Exact dimer ground states of a spin-1 chain with two dimers per cell

Each cell n ∈ ℤ has spins aₙ, bₙ, cₙ and dₙ of length 1 (ħ = 1), in that order. With Tₙ = aₙ + bₙ and Uₙ = cₙ + dₙ,

H = D + λV, D = Σₙ [0.5 Tₙ² + 0.5 Uₙ²], V = Σₙ [cₙ·Tₙ₊₁ + dₙ·Tₙ₊₁ + dₙ·Uₙ₊₁].

Singlets on these dimers have energy 0. Bracket the range −λ₋ ≤ λ ≤ λ₊ in which no state is lower.

Bounds are rounded outwards (lower ones down, upper ones up), but values after ≈ are rounded to the nearest. Percentages come from the printed bounds.

If C is a spin, or a sum of spins, outside a dimer of total spin T, and has length at most ℓ, then −r T²/2 ≤ C·T ≤ ℓ T²/2, with r = 1 for ℓ = ½ and ℓ + 1 otherwise, the triplet being the worst case. H ≥ 0 as long as each dimer's term in D pays for its terms in λV.

For λ > 0, the terms of V, grouped by dimer, obey (cₙ₋₁ + dₙ₋₁)·Tₙ ≥ −3 Tₙ²/2 and dₙ₋₁·Uₙ ≥ −2 Uₙ²/2, so λ₊ ≥ 1/3. H is also the sum of the translates of

0.5 T₂² + 0.15 U₁² + 0.35 U₂² + λ[c₁·T₂ + d₁·T₂ + d₁·U₂],

which on c₁…d₂ first turns negative at |λ| = 0.5482 for total spin 0, 0.5460 for 1, 0.7629 for 2 and 0.9559 for 3 (and no sooner for any other), so λ₊ ≥ 0.546.

Any state with ⟨λV⟩ < 0 wins once |λ| > ⟨D⟩/|⟨V⟩|. Trial states that gained little or nothing are left out. As a product state that repeats every two cells, couple a₃ + b₃ (spin 2) with c₂ to total spin 1, pointing up, so that, for example, ⟨c₂·a₃⟩ = −3/2, ⟨aᶻ₃⟩ = 3/4 and ⟨cᶻ₂⟩ = −1/2; likewise d₂ + a₄ with c₃, pointing down; point d₁ up and b₂ down. Per cell this has ⟨D⟩ = 85/16 and ⟨V⟩ = −91/16, so λ₊ ≤ 85/91 ≈ 0.9341. The best state of a finite run, with singlets elsewhere, gives λ₊ ≤ 0.7753 on c₁…b₃ (total spin 0). Matrix-product states of bond dimension χ give λ₊ ≤ 0.9164/1.2185 ≤ 0.7521 (χ = 8), 0.7453/1.0408 ≤ 0.7161 (χ = 16) and 0.7280/1.0317 ≤ 0.7057 (χ = 32). Sharing each term among its copies in a cluster, equally or optimally, gives these lower bounds on λ₊:

best cluster tried of each length | equal shares | optimized | short of 0.7057 by | time
c₁…d₂ | 0.4999 | 0.546 | 23% | 0.08 s
b₁…d₂ | 0.4999 | 0.546 | 23% | 0.3 s
c₁…b₃ | 0.4999 | 0.550 | 22% | 3 s

So 0.55 ≤ λ₊ ≤ 0.7057. The lower bound comes from the row c₁…b₃, and the upper from the state with χ = 32, by separate certificates that are not printed.

For λ < 0, the terms of −V, grouped by dimer, obey −(cₙ₋₁ + dₙ₋₁)·Tₙ ≥ −2 Tₙ²/2 and −dₙ₋₁·Uₙ ≥ −Uₙ²/2, so λ₋ ≥ 1/2.

As a product state that repeats every cell, point a₁, b₁, c₁, d₁ up. Per cell this has ⟨D⟩ = 6 and ⟨V⟩ = 6, so λ₋ ≤ 1. Clusters give these lower bounds on λ₋:

best cluster tried of each length | equal shares | optimized | short of 1 by | time
c₁…d₂ | 0.6929 | 0.848 | 15% | 0.09 s
d₁…b₃ | 0.828 | 0.9999 | 0.010% | 0.3 s

So 0.9999 ≤ λ₋ ≤ 1. The lower bound comes from the row d₁…b₃, by a separate certificate that is not printed.